Binary alloy on the hcp lattice, with V₁, V₁′, W₁ and W₂

The infinite hcp lattice consists of the integer points (x, y, z) with x − y ≡ 0 mod 3 for even z and x − y ≡ 1 mod 3 for odd z, with metric R² = x² + xy + y² + 2z². Each site has an occupation n = 0 or 1, and H = Σ V nᵢnⱼ + Σ W nᵢnⱼnₖ, counting each pair once, with couplings labelled by symmetry class. A solute atom has n = 1, and a host atom n = 0. W₁ acts on every image of the equilateral triangle (0,0,0), (1,1,0), (−1,2,0) (1 per site). W₂ acts on every image of the equilateral triangle (0,0,0), (1,1,0), (1,0,1) (6 per site).

class | R² | example | pairs per site
1 | 3 | (0,0,0) to (1,1,0), Δz = 0 | 3
1′ | 3 | (0,0,0) to (1,0,1), Δz = ±1 | 3

Bound the least energy per site E₀ at each concentration θ from 0 to 1, for (V₁, V₁′, W₁, W₂) = (6, 1, −2, 1), (6, −1, 2, 2), (6, 6, 1, −1), (4, 1, −1, 1) and (10, 1, −1, −1).

With spatial averages θ = ⟨n⟩, P = ⟨nᵢnⱼ⟩ and T = ⟨nᵢnⱼnₖ⟩, the energy per site is E = 3V₁P₁ + 3V₁′P₁′ + W₁T₁ + 6W₂T₂. An inequality that holds in every state of a small cluster can be averaged over all the cluster's symmetry images. That makes it a linear constraint on these moments in any configuration, periodic or not. Below, a, b, c, … are the values on a cluster's sites, in order, and brackets give the classes of their pairs. Coexisting domains of two structures attain the chord between their points (θ, E). Kanamori's method proves a chord to be E₀ by writing E minus the chord as a sum of nonnegative terms.

For (6, 1, −2, 1), E = 18P₁ + 3P₁′ − 2T₁ + 6T₂. A search of periodic cells suggests these structures, with moments (θ, P₁, P₁′, T₁, T₂):
I: the pure host; (0, 0, 0, 0, 0); E = 0
II: solute atoms only at (0,0,0), (0,2,1), with periods (0,0,2), (2,2,0), (−2,4,0) (8-site cell, D0₁₉ order); (1/4, 0, 0, 0, 0); E = 0
III: solute atoms only where y ≡ 0 mod 3 (6-site cell, space group Cmcm); (1/3, 0, 1/9, 0, 0); E = 1/3
IV: solute atoms only where x + y ≡ 0 mod 2 (4-site cell, B19 order); (1/2, 1/6, 1/6, 0, 0); E = 7/2
V: host atoms only where y ≡ 0 mod 3 (6-site cell, space group Cmcm); (2/3, 1/3, 4/9, 0, 2/9); E = 26/3
VI: host atoms only at (0,0,0), (0,2,1), with periods (0,0,2), (2,2,0), (−2,4,0) (8-site cell, D0₁₉ order); (3/4, 1/2, 1/2, 1/4, 1/4); E = 23/2
VII: the pure solute; (1, 1, 1, 1, 1); E = 25

On the equilateral triangle a (0,0,0), b (1,1,0), c (−1,2,0) [all pairs in class 1; abc in T₁], ⟨ab(1−c) + ac(1−b) + bc(1−a)⟩ = 3P₁ − 3T₁, so L₁ = P₁ − T₁ ≥ 0.
Chord I–II is exact, as E = 2L₁ + 16P₁ + 3P₁′ + 6T₂ ≥ 0.
On the regular tetrahedron a (2,−1,0), b (0,0,0), c (1,1,0), d (1,0,1) [ab, ac, bc in class 1; ad, bd, cd in 1′], the integer N = a+b+c+d has ⟨N⟩ = 4θ and ⟨N²⟩ = 4θ + 6P₁ + 6P₁′, so (N−1)(N−2) ≥ 0 gives L₂ = 1 − 4θ + 3P₁ + 3P₁′ ≥ 0.
Chord II–III is exact, as E − (4θ − 1) = 2L₁ + L₂ + 13P₁ + 6T₂ ≥ 0.
On the sites of L₁, L₃ = ⟨(1−a)(1−b)(1−c)⟩ = 1 − 3θ + 3P₁ − T₁ ≥ 0.
Chord III–IV is exact, as E − (19θ − 6) = L₂ + 5L₃ + 3T₁ + 6T₂ ≥ 0.
On (0,0,0), (1,1,0), (1,0,1) [ab in 1; ac, bc in 1′; abc in T₂], L₄ = ⟨(1−a)(1−b)(1−c)⟩ = 1 − 3θ + P₁ + 2P₁′ − T₂ ≥ 0.
On the regular tetrahedron a (2,−1,0), b (0,0,0), c (1,1,0), d (1,0,1) [ad, bd, cd in class 1′; abd, acd, bcd in T₂], L₅ = ⟨abcd + d(1−a)(1−b)(1−c)⟩ = θ − 3P₁′ + 3T₂ ≥ 0.
Chord IV–V is exact, as E − (31θ − 12) = 3L₃ + 9L₄ + 5L₅ + T₁ ≥ 0.
On (0,0,0), (1,1,0) [in class 1], L₆ = ⟨(1−a)(1−b)⟩ = 1 − 2θ + P₁ ≥ 0.
Chord V–VI is exact, as E − (34θ − 14) = 2L₃ + 9L₄ + 5L₅ + 3L₆ ≥ 0.
On the sites of L₄, ⟨a(1−b)(1−c) + b(1−a)(1−c)⟩ = 2θ − 2P₁ − 2P₁′ + 2T₂, so L₇ = θ − P₁ − P₁′ + T₂ ≥ 0.
Chord VI–VII is exact, as E − (54θ − 29) = 2L₃ + 9L₄ + 18L₆ + 15L₇ ≥ 0.

The formation energies E − 25θ are −25/4 (II), −8 (III), −9 (IV), −8 (V) and −29/4 (VI). A linear program at fixed θ also bounds E₀, starting from the range that the one-site moment leaves each term alone (Fréchet's inequalities). The table gives its bound at the θ of II, III, IV, V and VI as larger clusters are admitted, and the worst gap there, relative to the 9/4 by which IV beats a random arrangement with the same θ, which has E = 23/4.

θ | 1/4 | 1/3 | 1/2 | 2/3 | 3/4 | gap
each term alone (Fréchet) | −1/2 | −2/3 | −1 | 17/3 | 21/2 | 200%
plus L on ≤ 3 sites | 0 | 0 | 7/2 | 7 | 23/2 | 74%
plus L on ≤ 4 sites | 0 | 1/3 | 7/2 | 26/3 | 23/2 | 0

For (6, −1, 2, 2), E = 18P₁ − 3P₁′ + 2T₁ + 12T₂. The candidates are:
I: θ = 0, E = 0
III: θ = 1/3, E = −1/3
IV: θ = 1/2, E = 5/2
V: θ = 2/3, E = 22/3
VI: θ = 3/4, E = 11
VII: θ = 1, E = 29

Chord I–III is exact, as E + θ = L₅ + 18P₁ + 2T₁ + 9T₂ ≥ 0.
Chord III–IV is exact, as E − (17θ − 6) = 6L₃ + L₅ + 8T₁ + 9T₂ ≥ 0.
Chord IV–V is exact, as E − (29θ − 12) = 3L₃ + 9L₄ + 7L₅ + 5T₁ ≥ 0.
On the sites of L₁, ⟨a(1−b)(1−c) + b(1−a)(1−c) + c(1−a)(1−b)⟩ = 3θ − 6P₁ + 3T₁, so L₈ = θ − 2P₁ + T₁ ≥ 0.
Chord V–VI is exact, as E − (44θ − 22) = 9L₄ + 7L₅ + 13L₆ + 2L₈ ≥ 0.
Chord VI–VII is exact, as E − (72θ − 43) = 9L₄ + 34L₆ + 21L₇ + 2L₈ ≥ 0.
The formation energies E − 29θ are −10 (III), −12 (IV), −12 (V) and −43/4 (VI). At θ = 2/3 the linear program's bound, with Fréchet's inequalities always kept, drops from 22/3 to 19/3 without L₄ and 5 without L₅. No other single L matters there.

For (6, 6, 1, −1), E = 18P₁ + 18P₁′ + T₁ − 6T₂. The candidates are:
I: θ = 0, E = 0
II: θ = 1/4, E = 0
IV: θ = 1/2, E = 6
V: θ = 2/3, E = 38/3
VI: θ = 3/4, E = 67/4
VII: θ = 1, E = 31

On (0,0,0), (1,1,0), (1,0,1) [ac, bc in class 1′; abc in T₂], ⟨ac(1−b) + bc(1−a)⟩ = 2P₁′ − 2T₂, so L₉ = P₁′ − T₂ ≥ 0.
Chord I–II is exact, as E = 6L₉ + 18P₁ + 12P₁′ + T₁ ≥ 0.
On the regular tetrahedron a (2,−1,0), b (0,0,0), c (1,1,0), d (1,0,1) [ab, ac, bc in 1; ad, bd, cd in 1′; abd, acd, bcd in T₂], L₁₀ = ⟨abc(1−d) + (1−a)(1−b)(1−c)(1−d)⟩ = 1 − 4θ + 3P₁ + 3P₁′ − 3T₂ ≥ 0.
Chord II–IV is exact, as E − (24θ − 6) = 4L₂ + 2L₁₀ + T₁ ≥ 0.
Chord IV–V is exact, as E − (40θ − 14) = 2L₃ + 12L₄ + 2L₅ + 3T₁ ≥ 0.
Chord V–VI is exact, as E − (49θ − 20) = 12L₄ + 2L₅ + 8L₆ + L₈ ≥ 0.
Chord VI–VII is exact, as E − (57θ − 26) = 12L₄ + 14L₆ + 6L₇ + L₈ ≥ 0.
The formation energies E − 31θ are −31/4 (II), −19/2 (IV), −8 (V) and −13/2 (VI).

For (4, 1, −1, 1), E = 12P₁ + 3P₁′ − T₁ + 6T₂. The candidates are:
I: θ = 0, E = 0
II: θ = 1/4, E = 0
III: θ = 1/3, E = 1/3
IV: θ = 1/2, E = 5/2
VI: θ = 3/4, E = 35/4
VII: θ = 1, E = 20

Chord I–II is exact, as E = L₁ + 11P₁ + 3P₁′ + 6T₂ ≥ 0.
Chord II–III is exact, as E − (4θ − 1) = L₁ + L₂ + 8P₁ + 6T₂ ≥ 0.
Chord III–IV is exact, as E − (13θ − 4) = L₂ + 3L₃ + 2T₁ + 6T₂ ≥ 0.
Chord IV–VI is exact, as E − (25θ − 10) = L₃ + 9L₄ + 5L₅ ≥ 0.
Chord VI–VII is exact, as E − (45θ − 25) = L₃ + 9L₄ + 15L₆ + 15L₇ ≥ 0.
The formation energies E − 20θ are −5 (II), −19/3 (III), −15/2 (IV) and −25/4 (VI). At θ = 1/2 the linear program's bound drops from 5/2 to 7/3 without L₃. No other single L matters there.

For (10, 1, −1, −1), E = 30P₁ + 3P₁′ − T₁ − 6T₂. The candidates are:
I: θ = 0, E = 0
II: θ = 1/4, E = 0
III: θ = 1/3, E = 1/3
VIII: solute atoms only where x + y + z ≡ 0 mod 2 (4-site cell, space group Pmmn); (1/2, 1/6, 1/3, 0, 1/6); E = 5
V: θ = 2/3, E = 10
VII: θ = 1, E = 26

On (0,0,0), (1,1,0), (1,0,1) [ab in class 1; abc in T₂], L₁₁ = ⟨ab(1−c)⟩ = P₁ − T₂ ≥ 0.
Chord I–II is exact, as E = L₁ + 3L₉ + 3L₁₁ + 26P₁ ≥ 0.
Chord II–III is exact, as E − (4θ − 1) = L₁ + L₂ + 6L₁₁ + 20P₁ ≥ 0.
Chord III–VIII is exact, as E − (28θ − 9) = 8L₃ + L₁₀ + 3L₁₁ + 7T₁ ≥ 0.
On the sites of L₉, L₁₂ = ⟨c(1−a)(1−b)⟩ = θ − 2P₁′ + T₂ ≥ 0.
Chord VIII–V is exact, as E − (30θ − 10) = 7L₃ + 3L₁₀ + 3L₁₂ + 6T₁ ≥ 0.
Chord V–VII is exact, as E − (48θ − 22) = L₃ + 18L₆ + 3L₁₀ + 3L₁₂ ≥ 0.
The formation energies E − 26θ are −13/2 (II), −25/3 (III), −8 (VIII) and −22/3 (V). At θ = 1/3 the linear program's bound drops from 1/3 to 0 without L₁₁. No other single L matters there.

The searches whose results were kept took 0.7 s.